Ground-state energy in 9 dimensions of matter with the Gaussian core exp(−3r²)

Identical classical particles lie in 9 dimensions at mean density 1, with the pair energy v(r) = exp(−3r²). Bound e₀, the infimum of the energy per particle e over all periodic configurations, with any cell and any number of particles in it.

Bounds are rounded outwards (lower ones down, upper ones up). Gaps come from the printed bounds.

Write v = s + w with s ≥ 0 and ŵ ≥ 0. This Gaussian has v̂(0) = (π/3)^(9/2) = 1.231, more than v(0) = 1, so take w = v and s = 0. Poisson summation gives
e = b + ½ Σ n s(r) + ½ Σ m ŵ(k),
where n is the mean number of partners at distance r, m ≥ 0 is the Bragg intensity at |k| > 0 (1 for each reciprocal vector of a lattice), and transforms use exp(−2πik·x). Both sums are nonnegative, as in Onsager's argument, so e₀ ≥ b = [ŵ(0) − w(0)]/2 ≈ (1.2306336 − 1)/2, which rounds down to 0.115316.

The lowest six of 8 crystals, with the nonzero sum taken over all shells and its tail bounded:
crystal | first two r (n) | first two k (m) | ½ Σ m ŵ | e, at most
D₉⁺ | 1.414 (144), 1.5 (256) | 1.414 (144), 1.5 (256) | 0.22271 | 0.33803
A₉⁺⁵ | 1.331 (90), 1.488 (90) | 1.344 (90), 1.503 (252) | 0.24449 | 0.35981
A₉⁺² | 1.344 (90), 1.503 (252) | 1.331 (90), 1.488 (90) | 0.24501 | 0.36033
D₉* | 1.08 (18), 1.527 (144) | 1.309 (144), 1.852 (2034) | 0.33066 | 0.44598
D₉ | 1.309 (144), 1.852 (2034) | 1.08 (18), 1.527 (144) | 0.34038 | 0.45570
A₉* | 1.078 (20), 1.438 (90) | 1.244 (90), 1.76 (1260) | 0.36936 | 0.48468

The sums can't both be small. For any radial Schwartz function g, Σ n g(r) − Σ m ĝ(k) = ĝ(0) − g(0), so g ≤ s and ĝ ≥ −ŵ give Cohn and Kumar's bound e₀ ≥ b + [ĝ(0) − g(0)]/2. One shell, the same in r and k, satisfies this identity for every cubic in x = πr² times e⁻ˣ if 8x² − 78x + 143 = 0 and n = m = eˣ/((4/9)x − 1). The larger root is x = 7.302, so r = 1.5246 and n = 660.6. A cubic can thus gain at most (660.6/2)(0 + 0.0005878), which rounds up to 0.195. With x = πr² and y = πk², the transform takes x, x², x³ times e⁻ˣ to 4.5 − y, 24.75 − 11y + y², 160.875 − 107.25y + 19.5y² − y³ times e⁻ʸ. So
g = (−0.66 + 0.0166x + 0.0332x² − 0.00318x³) e⁻ˣ has
ĝ = (−0.2751825 − 0.040745y − 0.02881y² + 0.00318y³) e⁻ʸ.
Interval arithmetic proves both inequalities for this pair, which gains 0.19240875: e₀ ≥ 0.307.

Optimized polynomials, verified in the same way. Gaps are relative to the correlation energy, 0.2773, by which the upper bound undercuts the 0.6153 of uncorrelated particles. The shells (uncertified) are the first with a weight over 0.001 in the relaxed optimum, the cheapest n, m ≥ 0 that obey Poisson's formula to that degree. No configuration need have them.
degree | r (n) | k (m) | lower bound | gap | seconds
3 | 1.525 (661) | 1.525 (661) | 0.3094 | 10% | 0.05
7 | 1.474 (437), 2.114 (7732) | 1.474 (437), 2.114 (7732) | 0.32951 | 3.1% | 0.06
11 | 1.464 (402), 2.053 (5143) | 1.464 (402), 2.053 (5143) | 0.33313 | 1.8% | 0.07
19 | 1.461 (391), 2.032 (4417) | 1.461 (391), 2.032 (4417) | 0.33418 | 1.4% | 0.1
31 | 1.46 (390), 2.03 (4348) | 1.46 (390), 2.03 (4348) | 0.33427 | 1.4% | 0.3
So 0.33427 ≤ e₀ ≤ 0.33803.

On the D₉⁺ crystal, the slack n (s − g)/2 or m (ŵ + ĝ)/2 of the last g is shared as 26.9% at r = 1.414, 17.3% at r = 1.5, 1.8% at r = 2, 29.6% at k = 1.414, 18.6% at k = 1.5, 1.9% at k = 2 and 3.9% farther out.

With the g of degree 31, Σ n (s − g) is at most twice the gap of 0.00376 in any configuration at least as good as the best crystal here. For r ≤ 1.15, s − g ≥ 0.0034, so a particle averages at most 2.3 partners there, where an ideal gas has 12.